A donor and its image at an impenetrable interface

Let r₁ and r₂ be the distances from z = −2 and z = 2 on the axis. An electron is kept to z > 0, with ψ = 0 on the boundary and H = −½∇² + 0.5/r₁ − 1/r₂ (its own image is neglected), in effective atomic units. Enclose E, the lowest level with L_z = 0, in the 3D continuum.

Bounds are rounded outwards (lower ones down, upper ones up), as are the least and greatest ratios before they are added. Gaps come from the printed numbers.

Removing the wall and the repulsion gives E ≥ −1/2.

With ξ, η = (r₁ ± r₂)/4 and ψ = f(ξ)g(η), 2r₁r₂(H − ε)ψ/ψ = α(ξ) + β(η), where
  αf = (1 − ξ²)f″ − 2ξf′ − (8εξ² + 2ξ)f,
  βg = (η² − 1)g″ + 2ηg′ + (8εη² − 6η)g.
For positive f and g that vanish at the wall, min α + min β ≥ 0 proves E ≥ ε, and max α + max β ≤ 0 proves E ≤ ε, since (H − ε)ψ/ψ then has one sign (Barta). Write ε = −p²/8. Put t = (ξ − 1)/(ξ + 1) in f and η = 1 − t in g, with derivatives in t from now on. The form f = e^(−pξ)(ξ + 1)^σ u(t), with σ = 1/p − 1, keeps α bounded. When a quotient's numerator and denominator are expanded in t^j(1 − t)^(n − j), it is a weighted mean of the ratios of their coefficients.

At p = 1.68:
  441αu = −(441t − 882t² + 441t³)u″ − (441 − 4202.52t + 798t²)u′ + (2022.9384 − 72.25t)u,
  u = 26 + t,
  α = (52155.3984 + 4346.9584t − 870.25t²)/[441(26 + t)],
  with ratios 52155.3984/11466 ≈ 4.5487, 108657.7552/23373 ≈ 4.6489, 55632.1068/11907 ≈ 4.6722.
  βg = −(2t − t²)g″ − (2 − 2t)g′ − (8.8224 − 11.6448t + 2.8224t²)g, and a finite β needs g″(1) = 0,
  g = (1 − t)(71 − 81t + 64t² − 31t³ + 17t⁴ − 8t⁵ + 3t⁶) = 71 − 152t + 145t² − 95t³ + 48t⁴ − 25t⁵ + 11t⁶ − 3t⁷,
  β = (−322.3904 + 381.3952t − 288.2528t² − 8.624t³ + 262.3968t⁴ − 231.9648t⁵ + 0.3936t⁶ + 57.5136t⁷ − 8.4672t⁸)/(71 − 81t + 64t² − 31t³ + 17t⁴ − 8t⁵ + 3t⁶),
  with ratios −322.3904/71 ≈ −4.5407, −2197.728/487 ≈ −4.5128, −6645.4176/1485 ≈ −4.4750, −11782.704/2628 ≈ −4.4835, −13323.0112/2957 ≈ −4.5056, −9738.704/2171 ≈ −4.4858, −4548.784/1018 ≈ −4.4684, −1270/280 ≈ −4.5357, −158/35 ≈ −4.5143.
Since 4.548 − 4.541 > 0, E ≥ −0.3528.

At p = 1.65:
  2178αu = −(2178t − 4356t² + 2178t³)u″ − (2178 − 20446.8t + 3894t²)u′ + (9619.005 − 338t)u,
  u = 1,
  α = (9619.005 − 338t)/2178,
  with ratios 9619.005/2178 ≈ 4.416, 9281.005/2178 ≈ 4.261.
  βg = −(2t − t²)g″ − (2 − 2t)g′ − (8.7225 − 11.445t + 2.7225t²)g,
  g = (1 − t)(83 − 95t + 76t² − 37t³ + 19t⁴ − 8t⁵ + 3t⁶) = 83 − 178t + 171t² − 113t³ + 56t⁴ − 27t⁵ + 11t⁶ − 3t⁷,
  β = (−367.9675 + 410.5725t − 284.1525t² − 4.81t³ + 217.8975t⁴ − 200.0325t⁵ − 1.455t⁶ + 56.115t⁷ − 8.1675t⁸)/(83 − 95t + 76t² − 37t³ + 19t⁴ − 8t⁵ + 3t⁶),
  with ratios −367.9675/83 ≈ −4.433, −2533.1675/569 ≈ −4.452, −7713.235/1735 ≈ −4.446, −13693.8825/3072 ≈ −4.458, −15456.1275/3459 ≈ −4.468, −11295.735/2541 ≈ −4.445, −5285.6225/1192 ≈ −4.434, −1474/328 ≈ −4.494, −182/41 ≈ −4.439.
Since 4.42 − 4.43 < 0, E ≤ −0.3403.

Polynomials fitted to flatten α and β do better, and are checked exactly. Numerical solutions guide the fits and each ε. The ranges are taken at ε ≈ E, and gaps are relative to the free level's binding 1/2 for charge 1. Degree 2 was dropped as too coarse.
degree | range of α | range of β | lower | upper | relative gap | seconds
3 | 9.7e-5 | 0.71 | −0.40 | −0.29 | 0.22 | 0.2
4 | 1.1e-5 | 0.66 | −0.398 | −0.306 | 0.18 | 0.2
6 | 2.1e-7 | 0.025 | −0.3475 | −0.3442 | 0.0066 | 0.2
8 | 5.5e-9 | 9.8e-4 | −0.34596 | −0.34583 | 2.6e-4 | 0.2
11 | 3.7e-11 | 7.3e-6 | −0.34589710 | −0.34589617 | 1.9e-6 | 0.2
15 | 8.3e-14 | 9.3e-9 | −0.3458966413 | −0.3458966401 | 2.4e-9 | 0.2
α and β approach the separation constants 4.476 and −4.476 (uncertified).

Varying the nucleus's z:
nucleus's z | lower | upper
1.4 | −0.25077 | −0.25076
1.8 | −0.32133 | −0.32132
2 | −0.34590 | −0.34589
2.8 | −0.40294 | −0.40293